Casimir inequalities for a spin-(½, ½, ½, 3/2) Heisenberg strip with four sites, one triangle, one square and one pendant spin per cell

Each cell n ∈ ℤ has spins aₙ, bₙ, cₙ and dₙ of lengths ½, ½, ½ and 3/2 (ħ = 1), and

H = Σₙ [aₙ·bₙ + bₙ·aₙ₊₁ + aₙ·cₙ + cₙ·aₙ₊₁ + bₙ·bₙ₊₁ + cₙ·dₙ].

Bound the ground-state energy per cell, e, in exact rationals by adding angular momenta.

Bounds and percentage ranges are rounded outwards (lower ends down, upper ends up). The gap and percentages come from the printed bounds.

Averaged over n, let x = ⟨aₙ·bₙ + bₙ·aₙ₊₁⟩/2, y = ⟨aₙ·cₙ + cₙ·aₙ₊₁⟩/2, z = ⟨bₙ·bₙ₊₁⟩ and u = ⟨cₙ·dₙ⟩, so that e = 2x + 2y + z + u. A block here is two groups of spins, with one coupling inside each and one between them. The pairs in a group of total length A add up to [A(A + 1) − Σs(s + 1)]/2, and groups of lengths A ≥ B have a scalar product in [−B(A + 1), AB]. A block's lowest level, averaged over its images under the lattice's symmetries, is a linear inequality on the means, and a linear program combines these.

Single bonds give x ≥ −3/4, y ≥ −3/4, z ≥ −3/4 and u ≥ −5/4, so e ≥ −3/2 − 3/2 − 3/4 − 5/4 = −5.

Blocks of three spins:
- (b₁ + a₂ + b₂)² ≥ 3/4 (spin ½ or more) puts its three pairs' sum at or above (3/4 − 3×3/4)/2, so 2x + z ≥ −3/4 (the last optimum had −9/4).
- c₁·(a₁ + a₂) ≥ −½×(1 + 1), so y ≥ −1/2 (was −3/4).
- c₁·(d₁ + a₂) ≥ −½×(2 + 1), so y + u ≥ −3/2 (was −2).
Then e = (2x + z) + y + (y + u) ≥ −3/4 − 1/2 − 3/2 = −11/4 = −2.75. An optimal point is x = −1/8, y = −1/2, z = −1/2, u = −1.

Blocks of four spins:
- c₁·(a₁ + d₁ + a₂) ≥ −½×(5/2 + 1), so 2y + u ≥ −7/4 (was −2).
Then e = (2x + z) + (2y + u) ≥ −3/4 − 7/4 = −5/2 = −2.5. An optimal point is x = −1/8, y = −1/4, z = −1/2, u = −5/4. Such blocks of five or six gain nothing in x, y, z and u alone.

All two-group blocks of up to six among nine consecutive spins (ordered a₁, b₁, c₁, d₁, a₂, …), with 23 unknowns, stay at −5/2.

From above, take products of blocks in which two groups at full length are coupled to their least total spin. The projection theorem gives the moments, and a bond between blocks has their product. Periods of 1 and 2 cells were searched.
- Single spins, repeated every cell: point a₁, d₁ up and b₁, c₁ down. Then x = −1/4, y = −1/4, z = 1/4 and u = −3/4, so e ≤ −3/2 = −1.5.
- Pairs, repeated every cell: couple a₁ with b₁ to a singlet, so that ⟨a₁·b₁⟩ = −3/4; couple d₁ with c₁ to total spin 1, pointing up, so that ⟨c₁·d₁⟩ = −5/4, ⟨dᶻ₁⟩ = 5/4 and ⟨cᶻ₁⟩ = −1/4. Then x = (−3/4 + 0)/2 = −3/8, y = 0, z = 0 and u = −5/4, so e ≤ −2.
- Up to five spins, repeated every two cells: couple d₁ with c₁ to total spin 1, pointing up, so that ⟨c₁·d₁⟩ = −5/4, ⟨dᶻ₁⟩ = 5/4 and ⟨cᶻ₁⟩ = −1/4; couple a₂ + d₂ + a₃ (spin 5/2) with b₂ + c₂ (spin 1) to total spin 3/2, pointing up, so that, for example, ⟨b₂·d₂⟩ = −21/20, ⟨a₂·b₂⟩ = −7/20, ⟨dᶻ₂⟩ = 63/50, ⟨aᶻ₂⟩ = 21/50 and ⟨bᶻ₂⟩ = −3/10; point b₁ down. Then x = (−2×21/100 − 2×7/20)/4 = −7/25, y = (−2×21/200 − 2×7/20)/4 = −91/400, z = 3/20 and u = (−5/4 − 21/20)/2 = −23/20, so e ≤ −403/200 = −2.015.

Numerically, locally translation-invariant density matrices on 9 spins certify e ≥ −2.390 (0.5 s for the best cluster tried), and a matrix-product state of bond dimension 32 certifies e ≤ −2.319 (1 s). The gap between the rational bounds −5/2 and −403/200 is 0.485, about 21% of |e| ≈ 2.319. By the numerical bounds, the rational lower bound's own error is 22 to 38% of that gap.

The matrix-product state has x = −0.203, y = −0.284, z = −0.230 and u = −1.116 (uncertified). Its excess over −5/2, which includes its own error, is the sum of each inequality's slack times its multiplier:

inequality | slack | multiplier | product
2x + z ≥ −3/4 | 0.114 | 1 | 0.114
2y + u ≥ −7/4 | 0.066 | 1 | 0.066

These products, from the rounded means, add up to 0.180.

With coupling J on the u bonds, e = 2x + 2y + z + Ju. The inequalities above give:

J | optimal x, y, z, u | e ≥
0 to 1 | −1/8, −1/2, −1/2, −3/4 | −7/4 − (3/4)J
1 to 4 | −1/8, −1/4, −1/2, −5/4 | −5/4 − (5/4)J